Is BeOH linear or bent?

Let ρ be the departure of the Be–O–H angle of BeOH from 180°, in radians, and model the bend as motion in a whole plane with radius ρ. In cm⁻¹,

H = −22.8∇² + V, V = −728ρ² + 681ρ⁴.

V was fitted to CCSD(T)/def2-TZVPPD energies along a relaxed scan to ρ = 1.4 (rms error 5 cm⁻¹), and K = 22.8 comes from the mass-weighted length of that path's inner part; the rounded numbers define H. Its levels E(n, ℓ) have n radial nodes and angular momentum ℓ. Bound γ = 1 − 4[E(0,1) − E(0,0)]/[E(1,0) − E(0,0)], which is −1 for a harmonic linear molecule and +1 for a rigidly bent one. All claims are about this model, not about experiment.

Bounds, including derived ones, are rounded outwards (lower ones down, upper ones up). Slacks come from the printed numbers.

V is lowest, −194.6, at an angle of 138.1°. Put t = ρ². The uncertainty relation in sector ℓ is ⟨−∇²⟩⟨t⟩ ≥ (ℓ + 1)², so a line under V(t) gives a bound. V exceeds its tangent at t = b by 681(t − b)². For ℓ = 0, b = 0.58 gives −229.09 + 2√(22.8·61.96), so E(0,0) ≥ −154. For ℓ = 1, b = 0.68 gives −314.89 + 4√(22.8·198.16), so E(0,1) ≥ −47. For ℓ = 2, b = 0.8 gives −435.84 + 6√(22.8·361.6), so E(0,2) ≥ 108.

From above, the radial function ρ^p exp(−kt) has ⟨tʲ⟩ = (p + 1)…(p + j)/(2k)ʲ and kinetic energy 2Kk(1 + ℓ²/p), or 2Kk at ℓ = 0. For ℓ = 0, p = 0 and k = 1.47 give kinetic energy 67.03 and ⟨V⟩ = −247.62 + 157.57, so E(0,0) ≤ −23. For ℓ = 1, p = 2 and k = 2.62 give kinetic energy 179.21 and ⟨V⟩ = −416.79 + 297.62, so E(0,1) ≤ 60.1. For ℓ = 2, p = 3 and k = 2.9 give kinetic energy 308.56 and ⟨V⟩ = −502.07 + 404.88, so E(0,2) ≤ 211.4.

Barta's bound, the least local energy Hψ/ψ of a nodeless radial function, can follow the shape of V. The function exp(−6.08t)(1 + 0.547t)^12 has local energy

(−44.1408 − 142.746t + 344.082t² − 481.544t³ + 203.761t⁴)/(1 + 0.547t)²,

which dips to −50.79 at t = 0.18 and −50.39 at t = 1. The table gives its minimum, checked by Sturm's theorem, and each bound's slack, which is its distance to the opposite bound in the last row of the final table, relative to the zero-point energy 146.2.

ℓ | Barta's function | bound | slack | slack of the tangent | slack from above
0 | exp(−6.08t)(1 + 0.547t)^12 | −50.8 | 1.6% | 72% | 17%
1 | ρ exp(−7.578t)(1 + 0.329t)^22 | 50.1 | 0.87% | 67% | 6.0%
2 | ρ² exp(−8.8115t)(1 + 0.243t)^33 | 205.53 | 0.45% | 67% | 3.6%

E(1,0) has a node, so Barta's bound does not reach it. Write V = −2724 + 1996ρ² + 681(ρ² − 2)², and replace the square of R = ρ² − 2 by RPR ≤ R², where P projects on N states of the oscillator in front, as Bazley and Fox do. That lowers every level and leaves a finite matrix. With Ritz values from above, in N + 1 states:

N | E(0,0) | E(0,1) | E(0,2) | E(1,0) | γ | time
2 | [−617, −35] | [−221, 61] | [125, 213] | [25, 399] | [−45, 1] | 10 ms
4 | [−49.12, −48.38] | [50.45, 51.42] | [205.36, 206.25] | [309.1, 312.4] | [−0.125, −0.093] | 10 ms
6 | [−48.39690, −48.39598] | [51.3743, 51.3776] | [206.1864, 206.1926] | [312.208, 312.242] | [−0.10675, −0.10659] | 20 ms
8 | [−48.396077, −48.396065] | [51.377288, 51.377314] | [206.19204, 206.19211] | [312.23686, 312.23741] | [−0.106648, −0.106645] | 20 ms

So in this model BeOH is quasi-linear, on the linear side. Its ground level lies below the barrier to linearity, by about 48.4 cm⁻¹. E(1,0) − E(0,2), which is zero for an oscillator, lies in [106.04, 106.05].

Gaps and ratios use the printed bounds unless stated. Intermediate decimals and uncertified values are each rounded from full precision. The verdict uses the row N = 8.